Electron capture from hydrogen (n = 2) into F⁸⁺ (n = 12)

An electron in ℝ³ has H = −½Δ − 9/r_A − 1/r_B in atomic units, with A and B fixed R apart. In ξ = (r_A+r_B)/R and η = (r_B−r_A)/R, the level 12nσ of FH⁹⁺ has axial angular momentum m = 0, one node in ξ and 10 nodes in η, and 13oσ has one more in η (the names are those of the united atom). How close do their energies E come for 35 ≤ R ≤ 50?

Bounds are rounded outwards (lower ones down, upper ones up). Percentages and the tables' bounds on the gap come from the printed numbers.

A's n = 12 parabolic state with n₁ = 1, n₂ = 10 has E ≈ −9/32 − 1/R − 18/R² − 2744/(9R³), and B's n = 2 state with n₂ = 0 has E ≈ −1/8 − 9/R + 27/R² − 54/R³. To order 1/R these uncertified curves meet at 8/(5/32) = 51.2, and with all their terms at 43.8. Their combinations have 10 + 0 = 10 or 11 nodes in η.

With E = −2p²/R², 2r_Ar_B(H−E) is the sum of X = −∂(ξ²−1)∂ + p²(ξ²−1) − 10Rξ on ξ > 1 and Y = −∂(1−η²)∂ + p²(1−η²) − 8Rη on |η| < 1. Both levels use X's second eigenvalue α, with Y's eleventh or twelfth β. Those never coincide, so 12nσ and 13oσ can't cross. As α + β grows with p and vanishes at a level, the level is above a trial energy exactly when α + β > 0 there. On Laguerre and Legendre series, X and Y are diagonal plus a sum of squares. Dropping the squares beyond a cut gives exact floors under α and β, and zeroing the coefficients beyond it gives ceilings.
At R = 43.43 and p = 17.37, 12nσ has α ≤ −368.2 and β ≤ 368.1, so α + β ≤ −0.1, and 13oσ has α ≥ −368.22 and β ≥ 368.33, so α + β ≥ 0.11. In Y, 301.7(1−η²) − 347.4η crests at η = −0.58 with the value 401.7, 33.7 above 12nσ's β ≈ 368.0, so the electron has to tunnel from B to A.

At 43.43, cuts at N Laguerre and L Legendre terms give:
N | L | 12nσ | 13oσ | apart by at least | time
4 | 24 | [−0.439, −0.319] | [−0.380, −0.302] | overlap | 40 ms
4 | 27 | [−0.3291, −0.3197] | [−0.3244, −0.3161] | overlap | 40 ms
5 | 30 | [−0.32076, −0.32012] | [−0.31996, −0.31961] | 0.00016 | 40 ms
5 | 33 | [−0.320264, −0.320199] | [−0.319787, −0.319719] | 0.000412 | 50 ms
6 | 33 | [−0.320211, −0.320204] | [−0.319731, −0.319723] | 0.000473 | 50 ms
6 | 36 | [−0.320207, −0.320205] | [−0.319726, −0.319724] | 0.000479 | 50 ms

From 35 to 50 the two trade places. The last column has each one's probability (uncertified) of being on B's side of the crest in Y's potential.
R | 12nσ | 13oσ | gap ≤ | on B
35 | [−0.365, −0.364] | [−0.339, −0.338] | 0.027 | 0.97, 0.07
43 | [−0.3219, −0.3218] | [−0.3206, −0.3205] | 0.0014 | 0.95, 0.05
43.3 | [−0.32065, −0.32064] | [−0.32005, −0.32004] | 0.00061 | 0.77, 0.23
43.43 | [−0.3202053, −0.3202052] | [−0.3197251, −0.3197250] | 0.000481 | 0.47, 0.53
43.55 | [−0.31991, −0.31990] | [−0.31933, −0.31932] | 0.00059 | 0.19, 0.81
43.8 | [−0.3195, −0.3194] | [−0.3184, −0.3183] | 0.0012 | 0.04, 0.96
50 | [−0.313, −0.312] | [−0.296, −0.295] | 0.018 | <0.01, >0.99

A table says nothing between its rows, but the product RE falls as R grows, by the virial theorem. So on a stretch [x, y] the gap is at least (y × 13oσ's floor at y − x × 12nσ's ceiling at x)/y. For instance,
on [47.6, 50], (47.6×0.314 − 50×0.296)/50 ≥ 0.00292;
on [46.1, 47.6], (46.1×0.316 − 47.6×0.304)/47.6 ≥ 0.00204;
on [45.13, 46.1], (45.13×0.3175 − 46.1×0.3092)/46.1 ≥ 0.00161;
on [43.433, 43.464], (43.433×0.32019 − 43.464×0.31963)/43.464 ≥ 0.000331;
on [43.401, 43.433], (43.401×0.32029 − 43.433×0.31972)/43.433 ≥ 0.000334;
on [43.366, 43.401], (43.366×0.3204 − 43.401×0.31981)/43.401 ≥ 0.000331;
on [37.1, 39.6], (37.1×0.351 − 39.6×0.327)/39.6 ≥ 0.00184;
on [35, 37.1], (35×0.364 − 37.1×0.333)/37.1 ≥ 0.0103.
26 stretches prove a gap of at least 0.000300, 49 stretches (2.5 s) prove 0.000450, and 84 stretches (4.3 s) prove 0.000472. So the least gap is in [0.000472, 0.000481], which fixes it to 1.9%; its top end is 0.38% of hydrogen's n = 2 binding energy.

The slopes of the two series differ by 8/R² − 90/R³ − 753/R⁴ = 0.00293 at R = 43.4. With that, Landau–Zener theory (no bound) gives even odds of capture in one passage at the radial speed π(0.000481)²/(2 ln 2 × 0.00293) = 0.00018.